Heat-bath dynamics of the 3-state Potts chain

Each site of an infinite chain has one of the colours a, b, c. A configuration's weight has a factor 1/2 for each pair of equal neighbours and 4 for each a. At rate 1 each site is redrawn given all the others. Bound the generator's gap Δ in equilibrium.

All bounds are rounded outwards (lower ones down, upper ones up). The percentage width comes from the printed bounds, as does the percentage after “at least”, which is rounded down.

Minus the generator is H = Σhᵢ, with projectors hᵢ = 1 − (conditional average over site i). In each context, with a dot for that site, the odds of a:b:c are
1:1:1 in a·a
4:1:2 in a·b b·a
4:2:1 in a·c c·a
16:1:4 in b·b
8:1:1 in b·c c·b
16:4:1 in c·c

Path coupling gives Δ ≥ κ if a one-site difference between two copies always heals faster, by κ, than it spreads. The difference heals at rate 1, and spreads at the total variation by which it shifts a neighbour's law. When the site beyond is a, b, c, that is:
difference | either side | worst total
a/b | 5/21, 4/21, 8/35 | 10/21
a/c | 5/21, 8/35, 4/21 | 10/21
b/c | 1/7, 19/210, 19/210 | 2/7
So κ = 1 − 10/21 = 11/21.

On 2 free sites (in parentheses) between fixed ones, the slowest blocks of H are
a(aa,ab,ac,ba,bb,bc,ca,cb,cc)a: [[28,−7,−7,−7,0,0,−7,0,0], [−7,23,−7,0,−3,0,0,−6,0], [−7,−7,23,0,0,−6,0,0,−3], [−7,0,0,23,−3,−6,−7,0,0], [0,−12,0,−12,36,−6,0,−6,0], [0,0,−12,−12,−3,30,0,0,−3], [−7,0,0,−7,0,0,23,−6,−3], [0,−12,0,0,−3,0,−12,30,−3], [0,0,−12,0,0,−6,−12,−6,36]]/21, eigenvalues 0, 16/21, 6/7, 8/7, 26/21, …
a(aa,ab,ac,ba,bb,bc,ca,cb,cc)b (and 3 more with this spectrum): [[230,−30,−60,−70,0,0,−70,0,0], [−120,270,−60,0,−30,0,0,−60,0], [−120,−30,240,0,0,−60,0,0,−30], [−70,0,0,190,−10,−40,−70,0,0], [0,−120,0,−160,380,−40,0,−60,0], [0,0,−120,−160,−10,320,0,0,−30], [−70,0,0,−70,0,0,182,−21,−21], [0,−120,0,0,−30,0,−168,339,−21], [0,0,−120,0,0,−60,−168,−21,369]]/210, characteristic polynomial x(21x − 19)(21x − 23)(x − 2)⁴(98x² − 196x + 93), eigenvalues 0, (14 − √10)/14, 19/21, 23/21, (14 + √10)/14, …

A short certificate, checked exactly, is M = {h₁,h₂} + ΣᵢΣ_P aᵢ(P) Pᵢ ≥ 0, where h = ΣP, with one projector P for each context:
context | a₁, a₂ | 1 − Σa
a·a, a·b, a·c, b·b, c·b, c·c | 0.25, 0.22 | 0.53
b·a | 0.22, 0.25 | 0.53
b·c, c·a | 0.2, 0.27 | 0.53
The anticommutators have total weight 1 at distance 1, as in H², and farther terms commute and have products ≥ 0. So the translates of M add up to at most H² − 0.53H, and Δ ≥ 0.53.

The transfer matrix on a, b, c is [[4,2,2], [8,1,2], [8,2,1]]/2. From (2x + 1)(2x² − 7x − 10) = 0 its top eigenvalue is (7 + √129)/4, with left vector (1, 0.3237, 0.3237) and right (1, 1.295, 1.295). Unrounded, these give P(aa) = 0.23708, P(ab) = 0.15347, P(ac) = 0.15347, P(ba) = 0.15347, P(bb) = 0.02484, P(bc) = 0.04968, P(ca) = 0.15347, P(cb) = 0.04968, P(cc) = 0.02484.

Upper bounds. A test function Σₓe^(ikx)uₓ gives Δ ≤ f/S, its Dirichlet form over its variance, per site. Below, [w] is 1 where the string w occurs and 0 elsewhere. For u = [a] at k = π, f sums probability × rate × |change|² over one direction of each move that contributes: a(b→a)a 0.10331 × 1/3 × 1; a(b→a)b 0.016720 × 4/7 × 1; a(b→a)c 0.033441 × 4/7 × 1; a(c→a)a 0.10331 × 1/3 × 1; a(c→a)b 0.033441 × 4/7 × 1; a(c→a)c 0.016720 × 4/7 × 1; b(b→a)a 0.016720 × 4/7 × 1; b(b→a)b 0.0027060 × 16/21 × 1; b(b→a)c 0.0054120 × 4/5 × 1; b(c→a)a 0.033441 × 4/7 × 1; b(c→a)b 0.010824 × 16/21 × 1; b(c→a)c 0.0054120 × 4/5 × 1; c(b→a)a 0.033441 × 4/7 × 1; c(b→a)b 0.0054120 × 4/5 × 1; c(b→a)c 0.010824 × 16/21 × 1; c(c→a)a 0.016720 × 4/7 × 1; c(c→a)b 0.0054120 × 4/5 × 1; c(c→a)c 0.0027060 × 16/21 × 1. S is the Fourier sum of the covariances at all distances, and both come from unrounded values. The best few distinct bounds from each length of string, with k the best multiple of π/2 or π/3 for each u:
u | mean | covariance at distance 0, 1, … | k | S | f | Δ ≤
[a] | 0.544 | 0.248, −0.0589, 0.0140 | π | 0.4025 | 0.2215 | 0.551
[b] | 0.228 | 0.176, −0.0271, 0.00485 | π | 0.2425 | 0.1664 | 0.687
[a] − [b] | 0.316 | 0.672, −0.145, 0.0328 | π | 1.047 | 0.6093 | 0.582
[b] − [c] | 0 | 0.456, −0.0497, 0.00541 | π | 0.5675 | 0.4441 | 0.783
[aa] | 0.237 | 0.181, 0.0471, −0.0112 | 2π/3 | 0.151 | 0.184 | 1.22
[ab] | 0.153 | 0.130, −0.0236, 0.00559 | π | 0.192 | 0.174 | 0.907
[aba] | 0.103 | 0.0926, −0.0107, 0.00895 | π | 0.137 | 0.142 | 1.04
[bab] | 0.0433 | 0.0414, −0.00187, 0.00635 | π | 0.0603 | 0.0817 | 1.36
Optimizing u on 2, 3, 4, 5 sites (6, 18, 54, 162 parameters, 0.1 s) gives Δ ≤ 0.55024, 0.550013, 0.550013, 0.550013 at k = π.

Lower bounds. Let εₘ be the least nonzero level of m consecutive terms with the worst fixed boundary. Terms more than 1 apart commute, so their products are ≥ 0, and ‖h‖ ≤ 1. Squaring the block and adding its translates, as Knabe did, then gives Δ ≥ (mεₘ − 1)/(m − 1). More flexibly, a semidefinite program makes Σᵢⱼhᵢhⱼ/(m − |i − j|) − γΣhᵢ/m + Y⊗1 − 1⊗Y ≥ 0 on the block, where Y acts on the excited states of m − 1 terms, within each class of strings that they connect. Over all translates Y cancels and only distant products are missing, so H² ≥ γH and Δ ≥ γ.
m | largest matrix | εₘ ≥ | that boundary | Knabe | unknowns in Y | γ | seconds
2 | 9 | 16/21 | a…a | 11/21 | 27 | 0.5436 | 0.03
3 | 27 | 0.6745 | a…a | 0.511 | 324 | 0.54981 | 0.08
4 | 81 | 0.6318 | a…a | 0.509 | 3159 | 0.550011 | 7
5 | 243 | 0.6077 | a…a | 0.509 | – | not run | 0.2

What mattered at m = 3. Each version of that inequality is limited by a worst block state (uncertified), whose products at distance 0, 1, … add up to about the best γ, in units of its energy. With Y = 0 it has 25, 50, 25% of its energy on successive terms, whereas Y forces equal shares.
version | % of its energy in the leading contexts | products by distance | γ
Y = 0 | a·a: 39, a·b: 12, a·c: 12, b·a: 12, the rest: 25 | 1.000, −0.488, 0.001 | 0.512
no products beyond distance 1 | a·a: 32, a·b: 12, a·c: 12, b·a: 12, the rest: 32 | 1.000, −0.454 | 0.5465
full | a·a: 31, a·b: 13, a·c: 13, b·a: 13, the rest: 30 | 1.000, −0.451, 0.0004 | 0.54981

So 0.550011 ≤ Δ ≤ 0.550013, a width of under 0.001% of the upper bound. The level ε₅ exceeds Δ by at least 10%.